A strict-correlation bound on the ground state of four electrons hopping on 9 sites of a triangular lattice

A finite lattice model has four spin-½ electrons, at most two per site. Along two unit vectors at 60°, the sites are A (0,0), B (0,1), C (1,1), D (0,2), E (1,2), F (0,3), G (1,3), H (0,4), J (1,4):

  A
   B C
    D E
     F G
      H J

The softened Coulomb pair energy 200/√(r² + 1) is rounded to w = 141, 100, 89, 71, 63, 53, 49, 43 at squared distances r² = 1, 3, 4, 7, 9, 13, 16, 21. A pair on one site has w = 200. An attraction −w to each of C and D (−200 on the site itself) gives the rounded site energies v = A −189, B −282, C −341, D −341, E −282, F −241, G −189, H −160, J −134. With n_i counting the particles on site i, the Hamiltonian is Ĥ = T + Σ v_i n_i + W, where W is the total repulsion and T hops with amplitude −t = −8 along the bonds AB, BC, BD, CD, CE, DE, DF, EF, EG, FG, FH, GH, GJ, HJ. E₀ is its lowest eigenvalue.

Bounds are rounded outwards (lower ones down, upper ones up). Gaps come from the printed numbers.

The pair energies are
    A   B   C   D   E   F   G   H   J
A 200 141 100  89  71  63  53  49  43
B     200 141 141 100  89  71  63  53
C         200 141 141 100  89  71  63
D             200 141 141 100  89  71
E                 200 141 141 100  89
F                     200 141 141 100
G                         200 141 141
H                             200 141
J                                 200

Upper bounds. Without hopping, the best configuration (list of occupied sites) is ACDJ, with repulsion 100 + 89 + 43 + 141 + 63 + 71 = 507 and site energy −1005, so E₀ ≤ −498. A trial vector from diagonalizing 1296 states of least |S_z| gives E₀ ≤ −526.96, with ⟨n⟩ = A 0.80, B 0.22, C 0.97, D 0.92, E 0.09, F 0.09, G 0.23, H 0.30, J 0.39 (rounding makes them total 4.01). Gaps are relative to the 28.96 that hopping gains.

Lower bounds. For any potential u, Ĥ = (T + Σ (v_i + u_i) n_i) + (W − Σ u_i n_i). The first part describes free fermions, and is at least the sum of its lowest filled levels, which are rounded down here. The second is classical, and is at least its minimum over the 414 configurations.
1. Take u = 0. The filled levels sum to −2·353.08 − 2·333.35 = −1372.86. The classical minimum is 467, at ACHJ. So E₀ ≥ −905.86 (gap 1308%).
2. Take u = −v, which leaves bare hopping. The filled levels sum to −2·27.93 − 2·17.55 = −90.96. The classical minimum is 507 − 1005 = −498, at ACDJ. So E₀ ≥ −588.96 (gap 214%).
3. Take the mean field of the trial occupations, Σ_{j≠i} w_ij ⟨n_j⟩ + 100⟨n_i⟩, rounded and shifted: u = (43, 171, 123, 131, 161, 129, 79, 40, 0). The filled levels sum to −2·225.45 − 2·205.71 = −862.32. The classical minimum is 626 − 543 = 83, at BBEH. So E₀ ≥ −779.32 (gap 871%).
4. Maximize over u, which is Kohn–Sham theory with the strictly correlated functional, and round: u = (43, 146, 185, 191, 165, 127, 65, 32, 0). The filled levels sum to −2·169.19 − 2·149.79 = −637.96. The classical minimum is 634 − 546 = 88, at ACDF (tied with ACDG, ACDH, ACDJ, BCDJ, BCEH and BCFJ). So E₀ ≥ −549.96 (gap 79%).

Before u is rounded, mixtures of the free ground states and of the classical minima share one density, A 0.63, B 0.37, C 1.00, D 0.78, E 0.16, F 0.17, G 0.29, H 0.29, J 0.30 (uncertified; rounding makes them total 3.99). The determinant of the filled levels is itself a trial state, with energy at most −455.0, which is worse than not hopping at all. The gap of 23.00 has two sources: the trial vector lies 14.10 above step 4's sum of levels and 8.90 above its classical minimum. Eight of the vector's likeliest configurations are
configuration | repulsion W | Σu | W − Σu above its minimum | probability
ACDJ | 100 + 89 + 43 + 141 + 63 + 71 = 507 | 419 | 0 | 0.243
ACDH | 100 + 89 + 49 + 141 + 71 + 89 = 539 | 451 | 0 | 0.195
ACDG | 100 + 89 + 53 + 141 + 89 + 100 = 572 | 484 | 0 | 0.160
BCDJ | 141 + 141 + 53 + 141 + 63 + 71 = 610 | 522 | 0 | 0.069
ACDF | 100 + 89 + 63 + 141 + 100 + 141 = 634 | 546 | 0 | 0.051
BCDH | 141 + 141 + 63 + 141 + 71 + 89 = 646 | 554 | 4 | 0.044
BCDG | 141 + 141 + 71 + 141 + 89 + 100 = 683 | 587 | 8 | 0.030
ACDE | 100 + 89 + 71 + 141 + 141 + 141 = 683 | 584 | 11 | 0.013

Changing the hopping, with u optimized anew and each gap relative to that hopping's gain:
t | E₀ ≥, with u = 0 | E₀ ≥, best u | E₀ ≤ | gap
3 | −898.4 | −511.21 | −502.92 | 168%
8 | −905.9 | −549.96 | −526.96 | 79%
30 | −990.7 | −771.95 | −718.56 | 24%
80 | −1480.3 | −1319.48 | −1260.87 | 7.7%
300 | −3949.4 | −3805.77 | −3743.52 | 1.9%